Energy bounds for the spin-½ XXZ chain with bonds from the substitution A → AB, B → AAB

An infinite chain has spins Sₙ of length ½ (ħ = 1). A bond of type A adds SˣₙSˣₙ₊₁ + SʸₙSʸₙ₊₁ + 2 SᶻₙSᶻₙ₊₁ to H, and one of type B adds 0.25 (SˣₙSˣₙ₊₁ + SʸₙSʸₙ₊₁) + 0.5 SᶻₙSᶻₙ₊₁. The letters are those of the infinite word that A → AB, B → AAB generates. Bound the ground-state energy per site, e.

Bounds are rounded outwards (lower ones down, upper ones up). Gaps come from the printed bounds.

The word begins ABAABABABAABABAABABAABAB. The letter counts transform by [[1, 2], [1, 1]], with leading eigenvalue 1 + √2, so A and B have frequencies 2 − √2 and −1 + √2. Counting longer words in the substituted ones gives theirs likewise. Share each term equally among the windows of three spins that hold it. H is the sum of the windows' operators, so e is at least the mean of their lowest levels.

bonds | frequency | operator | lowest level
AA | 3 − 2√2 | 0.5 (Sˣ₁Sˣ₂ + Sʸ₁Sʸ₂) + Sᶻ₁Sᶻ₂ + 0.5 (Sˣ₂Sˣ₃ + Sʸ₂Sʸ₃) + Sᶻ₂Sᶻ₃ | −(1 + √3)/4 ≈ −0.6830
AB | −1 + √2 | 0.5 (Sˣ₁Sˣ₂ + Sʸ₁Sʸ₂) + Sᶻ₁Sᶻ₂ + 0.125 (Sˣ₂Sˣ₃ + Sʸ₂Sʸ₃) + 0.25 Sᶻ₂Sᶻ₃ | −(5 + √129)/32 ≈ −0.5112
BA | −1 + √2 | 0.125 (Sˣ₁Sˣ₂ + Sʸ₁Sʸ₂) + 0.25 Sᶻ₁Sᶻ₂ + 0.5 (Sˣ₂Sˣ₃ + Sʸ₂Sʸ₃) + Sᶻ₂Sᶻ₃ | −(5 + √129)/32 ≈ −0.5112

So e ≥ −0.5407.

On four spins equal shares give −0.5432. Shares may depend on the word, if they still add up along the chain. These optimized and rounded ones do better:

bonds | frequency | operator | lowest level
AAB | 3 − 2√2 | 0.5 (Sˣ₁Sˣ₂ + Sʸ₁Sʸ₂) + Sᶻ₁Sᶻ₂ + 0.5 (Sˣ₂Sˣ₃ + Sʸ₂Sʸ₃) + Sᶻ₂Sᶻ₃ + 0.25 Sᶻ₃Sᶻ₄ | −(6 + √33)/16 ≈ −0.7340
ABA | −1 + √2 | 0 | 0
BAA | 3 − 2√2 | 0.25 (Sˣ₁Sˣ₂ + Sʸ₁Sʸ₂) + 0.25 Sᶻ₁Sᶻ₂ + 0.5 (Sˣ₂Sˣ₃ + Sʸ₂Sʸ₃) + Sᶻ₂Sᶻ₃ + 0.5 (Sˣ₃Sˣ₄ + Sʸ₃Sʸ₄) + Sᶻ₃Sᶻ₄ | −0.8192
BAB | −4 + 3√2 | 0.25 (Sˣ₁Sˣ₂ + Sʸ₁Sʸ₂) + 0.25 Sᶻ₁Sᶻ₂ + Sˣ₂Sˣ₃ + Sʸ₂Sʸ₃ + 2 Sᶻ₂Sᶻ₃ + 0.25 Sᶻ₃Sᶻ₄ | −(5 + √129)/16 ≈ −1.0224

So e ≥ −0.5146.

On five spins equal shares give −0.5209. These optimized and rounded ones do better:

bonds | frequency | operator | lowest level
AABA | 3 − 2√2 | 0.25 (Sˣ₁Sˣ₂ + Sʸ₁Sʸ₂) + 0.45 Sᶻ₁Sᶻ₂ + 0.3 (Sˣ₂Sˣ₃ + Sʸ₂Sʸ₃) + 0.65 Sᶻ₂Sᶻ₃ + 0.1 (Sˣ₃Sˣ₄ + Sʸ₃Sʸ₄) + 0.15 Sᶻ₃Sᶻ₄ + 0.05 (Sˣ₄Sˣ₅ + Sʸ₄Sʸ₅) + 0.05 Sᶻ₄Sᶻ₅ | −0.4436
ABAA | 3 − 2√2 | 0.05 (Sˣ₁Sˣ₂ + Sʸ₁Sʸ₂) + 0.05 Sᶻ₁Sᶻ₂ + 0.05 (Sˣ₂Sˣ₃ + Sʸ₂Sʸ₃) + 0.15 Sᶻ₂Sᶻ₃ + 0.3 (Sˣ₃Sˣ₄ + Sʸ₃Sʸ₄) + 0.65 Sᶻ₃Sᶻ₄ + 0.25 (Sˣ₄Sˣ₅ + Sʸ₄Sʸ₅) + 0.45 Sᶻ₄Sᶻ₅ | −0.4335
ABAB | −4 + 3√2 | 0.05 (Sˣ₁Sˣ₂ + Sʸ₁Sʸ₂) + 0.05 Sᶻ₁Sᶻ₂ + 0.05 (Sˣ₂Sˣ₃ + Sʸ₂Sʸ₃) + 0.15 Sᶻ₂Sᶻ₃ + 0.45 (Sˣ₃Sˣ₄ + Sʸ₃Sʸ₄) + 0.95 Sᶻ₃Sᶻ₄ + 0.05 (Sˣ₄Sˣ₅ + Sʸ₄Sʸ₅) + 0.1 Sᶻ₄Sᶻ₅ | −0.5055
BAAB | 3 − 2√2 | 0.05 (Sˣ₁Sˣ₂ + Sʸ₁Sʸ₂) + 0.1 Sᶻ₁Sᶻ₂ + 0.4 (Sˣ₂Sˣ₃ + Sʸ₂Sʸ₃) + 0.85 Sᶻ₂Sᶻ₃ + 0.4 (Sˣ₃Sˣ₄ + Sʸ₃Sʸ₄) + 0.85 Sᶻ₃Sᶻ₄ + 0.05 (Sˣ₄Sˣ₅ + Sʸ₄Sʸ₅) + 0.1 Sᶻ₄Sᶻ₅ | −0.6166
BABA | −4 + 3√2 | 0.05 (Sˣ₁Sˣ₂ + Sʸ₁Sʸ₂) + 0.1 Sᶻ₁Sᶻ₂ + 0.45 (Sˣ₂Sˣ₃ + Sʸ₂Sʸ₃) + 0.95 Sᶻ₂Sᶻ₃ + 0.1 (Sˣ₃Sˣ₄ + Sʸ₃Sʸ₄) + 0.15 Sᶻ₃Sᶻ₄ + 0.05 (Sˣ₄Sˣ₅ + Sʸ₄Sʸ₅) + 0.05 Sᶻ₄Sᶻ₅ | −0.5071

So e ≥ −0.5020.

From above, cut the chain into blocks in symmetrized ground states, so that cut bonds average to zero. For example, open blocks have ground energies −1.000 for A, −0.250 for B, −1.549 for AAB, −2.011 for ABA and −1.093 for BAB. Optimized cuts give e ≤ −0.414 for blocks of up to 2 spins, −0.4777 for 4, −0.48019 for 6, −0.4825 for 8, −0.4836 for 10, −0.4839 for 12 and −0.4843 for 14. With up to six, the main blocks are ABAA (43% of the spins), AABA (43%) and ABA (14%). After 8 substitutions A and B become blocks of 985 and 1393 spins that tile the chain with the frequencies of A and B. On them, matrix-product states of bond dimension 16 have energies of at most −478.51 and −676.73, so the mean energy over the mean length gives e ≤ −0.4858.

In the optimized lower bounds below, each window may pass to the next any operator on their common spins, which can beat the shares printed above. A gap is the distance to −0.4858, as a fraction of |e| ≈ 0.4858.

spins | words | equal shares | gap | optimized | gap | time
3 | 3 | −0.5407 | 11% | −0.5407 | 11% | 0.06 s
4 | 4 | −0.5432 | 12% | −0.512 | 5.4% | 0.1 s
5 | 5 | −0.5209 | 7.2% | −0.502 | 3.3% | 0.2 s
6 | 6 | −0.520 | 7.0% | −0.4887 | 0.60% | 0.6 s
7 | 7 | −0.512 | 5.4% | −0.4877 | 0.39% | 4 s

Hence −0.4877 ≤ e ≤ −0.4858. The lower bound comes from the optimized windows of seven spins in this table, by a separate certificate that is not printed.